First stop band for sound in a laminate of five layers

Longitudinal waves cross an infinite laminate of period 1, obeying −(p u′)′ = λ w u with λ = (2πν)². Its layers have thicknesses d = 0.2, 0.1, 0.3, 0.2 and 0.2, moduli p = 5, 50, 50, 20 and 20, and densities w = 5, 8, 12, 1.5 and 2. Bound the frequencies ν₁ and ν₂ at the edges of the first gap.

Bounds are rounded outwards (lower ones down, upper ones up). Percentages come from the printed numbers, and those after “at least” are rounded down.

The edges are the two lowest antiperiodic eigenvalues λⱼ = 1/xⱼ, and by Hadamard's theorem the period's transfer matrix has (2 + tr T)/4 = Π(1 − λxⱼ). A layer with r = d/p, m = wd and φ² = λrm multiplies (u, pu′) by [[cos φ, r sin φ/φ], [−λm sin φ/φ, cos φ]]. The running product T is a power series with exact rational coefficients, shown here cut short and rounded:

through layer | r | m | T₁₁ | T₁₂ | T₂₁ | T₂₂
1 | 0.04 | 1 | 1 − 0.02λ + 6.6667×10⁻⁵λ² | 0.04 − 0.00026667λ | −λ + 0.0066667λ² | 1 − 0.02λ + 6.6667×10⁻⁵λ²
2 | 0.002 | 0.8 | 1 − 0.0228λ + 9.6640×10⁻⁵λ² | 0.042 − 0.0003392λ | −1.8λ + 0.02368λ² | 1 − 0.0528λ + 0.00030464λ²
3 | 0.006 | 3.6 | 1 − 0.0444λ + 0.00054328λ² | 0.048 − 0.0011312λ | −5.4λ + 0.13816λ² | 1 − 0.2148λ + 0.0026598λ²
4 | 0.01 | 0.3 | 1 − 0.0999λ + 0.0020189λ² | 0.058 − 0.0033562λ | −5.7λ + 0.15973λ² | 1 − 0.2307λ + 0.0033289λ²
5 | 0.01 | 0.4 | 1 − 0.1589λ + 0.0038546λ² | 0.068 − 0.0057859λ | −6.1λ + 0.21136λ² | 1 − 0.2559λ + 0.0051489λ²

The full, unrounded product has
(2 + tr T)/4 ≈ 1 − 0.1037 λ + 0.002250883 λ² − 1.909935×10⁻⁵ λ³ + 8.677802×10⁻⁸ λ⁴ − 2.454348×10⁻¹⁰ λ⁵ + …

The xⱼ are the Green's operator's eigenvalues, all positive, and Newton's identities give its traces sₙ = Σ xⱼⁿ:
s₁ = Σr Σm/4 = 0.068×6.1/4 = 0.1037
s₂ ≈ 0.1037 s₁ − 0.002250883 × 2 ≈ 0.006251924
s₃ ≈ 0.1037 s₂ − 0.002250883 s₁ + 1.909935×10⁻⁵ × 3 ≈ 0.0004722060
s₄ ≈ 0.1037 s₃ − 0.002250883 s₂ + 1.909935×10⁻⁵ s₁ − 8.677802×10⁻⁸ × 4 ≈ 3.652890×10⁻⁵
s₅ ≈ 0.1037 s₄ − 0.002250883 s₃ + 1.909935×10⁻⁵ s₂ − 8.677802×10⁻⁸ s₁ + 2.454348×10⁻¹⁰ × 5 ≈ 2.836802×10⁻⁶

Since x₁ ≤ s₁, ν₁ ≥ 0.494 (Lyapunov, Krein). The ratio sₙ/sₙ₋₁ bounds x₁ from below, being a weighted mean of the xⱼ. Likewise the roots of (s₃ − xs₂)(s₅ − xs₄) = (s₄ − xs₃)² are Ritz values, and bound x₁ and x₂ from below. From these s₂ to s₅, x² − 0.0900998x + 0.000962387 ≈ 0, so x₁ ≥ 0.077716 and x₂ ≥ 0.0123. Each leaves less of s₅ for the other: x₁⁵ + x₂⁵ ≤ s₅, with x₂ ≤ x₁, gives x₁ ≤ 0.077725 and x₂ ≤ 0.0179. The exact traces confirm all four. Without rounding, in terms of ν = 1/(2π√x), and ending at other traces, against a true gap of about 0.78323 (uncertified, from the roots of 2 + tr T):

last trace | ν₁ | ν₂ | share of the gap proved
1 | ≥ 0.494 | ≥ 0.698 | none
2 | [0.566, 0.649] | ≥ 0.703 | 6.89%
3 | [0.5703, 0.5792] | ≥ 0.855 | 35.2%
4 | [0.57081, 0.57154] | [1.01, 1.90] | 56.0%
5 | [0.570875, 0.570905] | [1.19, 1.44] | 79.0%
6 | [0.5708799, 0.5708810] | [1.302, 1.369] | 93.3%
7 | [0.5708800, 0.5708802] | [1.341, 1.358] | 98.3%
8 | [0.5708800, 0.5708801] | [1.3512, 1.3548] | 99.6%
9 | [0.5708800, 0.5708801] | [1.35349, 1.35425] | 99.9%

Nine traces take 24 ms and forbid 0.5708801 < ν < 1.35349, a band 81% as wide as its central frequency. By their upper bounds, the two edges supply at least 74% and 13% of s₁, and 99% and 0.55% of s₃. The travel time is Σ√(rm) ≈ 0.200 + 0.0400 + 0.147 + 0.0548 + 0.0632, so Bragg's condition gives ν ≈ 0.990, inside the gap.